Freezing one spin at a time: a lower bound for a C₁₄H₈ dication with two squares and two hexagons in the Hubbard model

The neutral parent is C₁₄H₈, with the SMILES C1=CC=C2C3=C(C2=C1)C1=CC=CC=C31. Its 14 carbons, numbered in that order, have one π orbital each, and the 17 bonds are 1–2–…–8, 9–10–11–12–13–14, 1–8, 4–7, 5–14, 6–9 and 9–14. The Hamiltonian is H = −t Σ hᵢⱼ + U Σ nᵢ↑nᵢ↓, where hᵢⱼ = Σσ (c†ᵢσ cⱼσ + h.c.) hops along a bond. Here t = 1 and U = 4, so energies are in units of t.

We bound E₀, the lowest energy of this finite lattice model with 12 π electrons, from below using only 14×14 matrices.

Bounds are rounded outwards (lower ones down, upper ones up), unless marked “about”. Gaps and percentages come from the printed numbers.

The Hückel levels are ±2.675, ±2, ±1.539, ±1.214, ±1 (twice) and 0 (twice), so 12 free electrons close a shell below a gap of 1.000. Minimizing the one-body part and the interaction separately gives about −18.86. From above, the best determinant found, which breaks spin symmetry with |n↑ − n↓| up to 0.73, gives −9.354 and a matrix-product state of bond dimension 200 gives E₀ ≤ −11.510, a correlation energy of 2.156.

Every multiplet has a state with six electrons of each spin. Write H = H↑ + H↓, where H↑ has the up spins' one-body terms and half of the interaction. The down electrons don't move in H↑ (a Falicov–Kimball model), so its minimum is found by freezing them on six atoms, raising those by 2, and filling the lowest six levels. H↓ has the same minimum. There are 3,003 patterns, in 777 symmetry classes, and all were bounded in interval arithmetic in 0.09 s. These are the lowest eight and the highest two. A bond is cut if just one of its ends holds a frozen electron.

frozen on | equivalent patterns | bonds cut | moving electrons there | energy ≥
{1, 3, 5, 6, 10, 12} | 2 | 12 | 0.97 | −6.2501
{2, 5, 6, 8, 10, 12} | 2 | 12 | 0.97 | −6.2339
{3, 5, 6, 7, 10, 12} | 4 | 11 | 0.98 | −6.2197
{1, 3, 5, 6, 7, 10} | 4 | 11 | 0.98 | −6.2191
{2, 4, 5, 6, 8, 11} | 4 | 11 | 0.98 | −6.2083
{2, 4, 5, 6, 8, 10} | 4 | 11 | 0.98 | −6.2028
{2, 5, 6, 8, 9, 11} | 4 | 11 | 1.00 | −6.2001
{4, 5, 6, 8, 10, 12} | 4 | 11 | 0.98 | −6.1978
{1, 7, 8, 9, 10, 11} | 2 | 6 | 1.30 | −5.3988
{1, 2, 3, 4, 5, 8} | 4 | 4 | 1.28 | −5.2488

With {1, 3, 5, 6, 10, 12} frozen, the filled levels are −2.092, −1.640, −0.766, −0.691, −0.544 and −0.518, and the next is 0.730. Before rounding, the filled levels add up to the table's first energy, so E₀ ≥ 2×(−6.2501) = −12.5002. That closes 87% of the distance from −18.86 to the upper bound and leaves 46% of the correlation energy.

Nothing yet makes the frozen and the moving electrons share one density, as the two spins do at Sᶻ = 0 in any multiplet. Adding Σ wᵢ(nᵢ↑ − nᵢ↓) to H↑ and subtracting it from H↓ leaves H unchanged, and keeps the halves mirror images. A moving electron now pays wᵢ and a frozen one −wᵢ. The table gives mean densities per spin and atom for the pattern above, each rounded on its own, and tuned values of w, with w₁ = 0.

equivalent atoms | frozen | moving | trial state | w
1, 2, 11, 12 | 1/2 | 0.47 | 0.45 | 0
3, 8, 10, 13 | 1/2 | 0.40 | 0.44 | −0.02
4, 7, 9, 14 | 0 | 0.56 | 0.43 | 0.01
5, 6 | 1 | 0.13 | 0.37 | −0.09

lowest patterns now | bonds cut | filled levels' sum ≥ | Σw over the pattern | energy ≥
{2, 3, 5, 7, 8, 9} | 11 | −6.2132 | −0.11 | −6.1032
{1, 2, 4, 7, 9, 11} | 11 | −6.0713 | 0.03 | −6.1013
{2, 3, 5, 7, 8, 11} | 10 | −6.2190 | −0.12 | −6.0990
{1, 2, 4, 5, 7, 9} | 10 | −6.1589 | −0.06 | −6.0989
{1, 2, 4, 7, 10, 12} | 10 | −6.0816 | 0 | −6.0816
{2, 3, 7, 8, 9, 11} | 10 | −6.1011 | −0.02 | −6.0811

So E₀ ≥ 2×(−6.1032) = −12.2064, and the gap shrinks by 30%, to 32% of the correlation energy. For other U and electron numbers N the same steps give:

U | N | a lowest pattern at w = 0 | bonds cut | E₀ ≥ | with tuned w | E₀ ≤ (determinant)
−4 | 12 | {2, 4, 8, 9, 11, 13} | 14 | −33.922 | −33.779 | −30.871
0.5 | 12 | {1, 3, 5, 6, 10, 12} | 12 | −17.719 | −17.632 | −17.553
2 | 12 | {1, 3, 5, 6, 10, 12} | 12 | −14.968 | −14.687 | −13.658
8 | 12 | {1, 3, 4, 6, 8, 10} | 10 | −9.983 | −9.865 | −6.126
16 | 12 | {1, 2, 3, 10, 11, 12} | 4 | −8.724 | −8.273 | −4.950
4 | 10 | {3, 4, 5, 6, 8} | 7 | −13.523 | −13.287 | −10.518
4 | 14 | {1, 3, 5, 7, 9, 11, 13} | 17 | −10.659 | −10.659 | −7.635